A rotating quantum dot: 6 spin-polarized electrons with angular momentum 18 at coupling 2

In the 2D continuum and in oscillator units, 6 spin-polarized electrons have H = Σ (pᵢ² + rᵢ²)/2 + Σ 2/rᵢⱼ, with 15 pairs. Bound the lowest energy E with total angular momentum 18.

Final and intermediate bounds are rounded outwards (lower ones down, upper ones up), with their coefficients rounded in the safe direction. Gaps come from the printed bounds.

1. No repulsion. Angular momentum 18 takes at least 18 quanta, so E ≥ 18 + 6 = 24.

2. A tangent. 1/r is convex in r², so 1/r ≥ 3/(2d) − r²/(2d³) for any d > 0, which leaves a solvable oscillator. The sum of rᵢⱼ² is the particle number times the sum of squared distances from the centre of mass, so only the relative modes soften, to a frequency Ω. Here Ω² = 1 − 12/d³ and the constant is 45/d. The 18 quanta cost 1 each in the centre of mass and Ω < 1 otherwise, so with zero-point motion the oscillators give at least 1 + 23Ω. At and near the optimized d:
d = 3: Ω = √(1 − 12/3³) ≥ 0.7453 and E ≥ 1 + 23·0.7453 + 45/3 ≥ 33.141
d = 3.34: Ω = √(1 − 12/3.34³) ≥ 0.8233 and E ≥ 1 + 23·0.8233 + 45/3.34 ≥ 33.408
d = 4.2: Ω = √(1 − 12/4.2³) ≥ 0.9154 and E ≥ 1 + 23·0.9154 + 45/4.2 ≥ 32.768

3. A determinant. Fill the unit oscillator's orbitals, labelled by right and left circular quanta: (0,0) (1,0) (2,0) (4,0) (5,0) (6,0) for all spins parallel. The pair distribution follows from the form factors ⟨a|e^(ik·r)|b⟩, quoted without e^(−x/2), where x = k²/2. Each mode contributes the Laguerre polynomial Lₙ(y) on the diagonal, and the squared modulus (m!/n!)y^(n−m)[Lₘ^(n−m)(y)]² between m < n quanta, with y = x/2.
The diagonal form factors sum to 6 − 9x + 4x² − 17x³/24 + 7x⁴/128 − 7x⁵/3840 + x⁶/46080, whose square is 36 − 108x + 129x² − 161x³/2 + 941x⁴/32 − 3203x⁵/480 + 11201x⁶/11520 − 71x⁷/768 + 4237x⁸/737280 − 509x⁹/2211840 + 7x¹⁰/1228800 − 7x¹¹/88473600 + x¹²/2123366400.
Exchange removes the sum of all squared moduli, 6 − 4x + 8x² − 67x³/12 + 11x⁴/4 − 27x⁵/32 + 1891x⁶/11520 − 59x⁷/2880 + 1231x⁸/737280 − 49x⁹/552960 + 131x¹⁰/44236800 − x¹¹/17694720 + x¹²/2123366400.
Halving the rest, Σ⟨e^(ik·rᵢⱼ)⟩ = (15 − 52x + 121x²/2 − 899x³/24 + 853x⁴/64 − 1399x⁵/480 + 931x⁶/2304 − 829x⁷/23040 + 167x⁸/81920 − 313x⁹/4423680 + 121x¹⁰/88473600 − x¹¹/88473600)e^(−x). By Fourier transformation, xʲe^(−x) adds to ⟨rˢ⟩ the Gaussian's value times (−s/2)(1 − s/2)…(j − 1 − s/2).
In Σ⟨1/rᵢⱼ⟩ the powers of x count as 1, 1/2, 3/4, 15/8, … times √(π/2), which gives (15 − 26 + 363/8 − 4495/64 + 89565/1024 − 88137/1024 + 1075305/16384 − 2489487/65536 + 67702635/4194304 − 79894815/16777216 + 117366249/134217728 − 20369349/268435456)·√(π/2) ≤ 6.7154.
Its centre of mass isn't in the ground state, so the determinant is kept whole, with the oscillator energy 24, half of it kinetic.

4. The upper bound. Stretching that state by t gives ⟨H⟩ ≤ 12/t² + 12t² + 13.431/t. At t = 1.13, E ≤ 36.607.

Result: 33.408 ≤ E ≤ 36.607. The gap is 25.4% of the trial energy's rise above step 1, 12.607.

The single tangent and the same determinant at other couplings, with gaps relative to the upper bound's rise above 24:
Coupling 0.4: 25.9573 ≤ 1 + 23·√(1 − 2.4/3.1³) + 9/3.1 ≤ E ≤ 12(1.03² + 1/1.03²) + 2.68616/1.03 ≤ 26.6499, a gap of 26.1%
Coupling 1.2: 29.754 ≤ 1 + 23·√(1 − 7.2/3.2³) + 27/3.2 ≤ E ≤ 12(1.08² + 1/1.08²) + 8.05848/1.08 ≤ 31.747, a gap of 25.7%
Coupling 3: 37.804 ≤ 1 + 23·√(1 − 18/3.5³) + 67.5/3.5 ≤ E ≤ 12(1.19² + 1/1.19²) + 20.1462/1.19 ≤ 42.397, a gap of 25.0%
Coupling 5: 46.101 ≤ 1 + 23·√(1 − 30/3.75³) + 112.5/3.75 ≤ E ≤ 12(1.3² + 1/1.3²) + 33.577/1.3 ≤ 53.210, a gap of 24.3%
Coupling 10: 64.71 ≤ 1 + 23·√(1 − 60/4.3³) + 225/4.3 ≤ E ≤ 12(1.5² + 1/1.5²) + 67.154/1.5 ≤ 77.11, a gap of 23.3%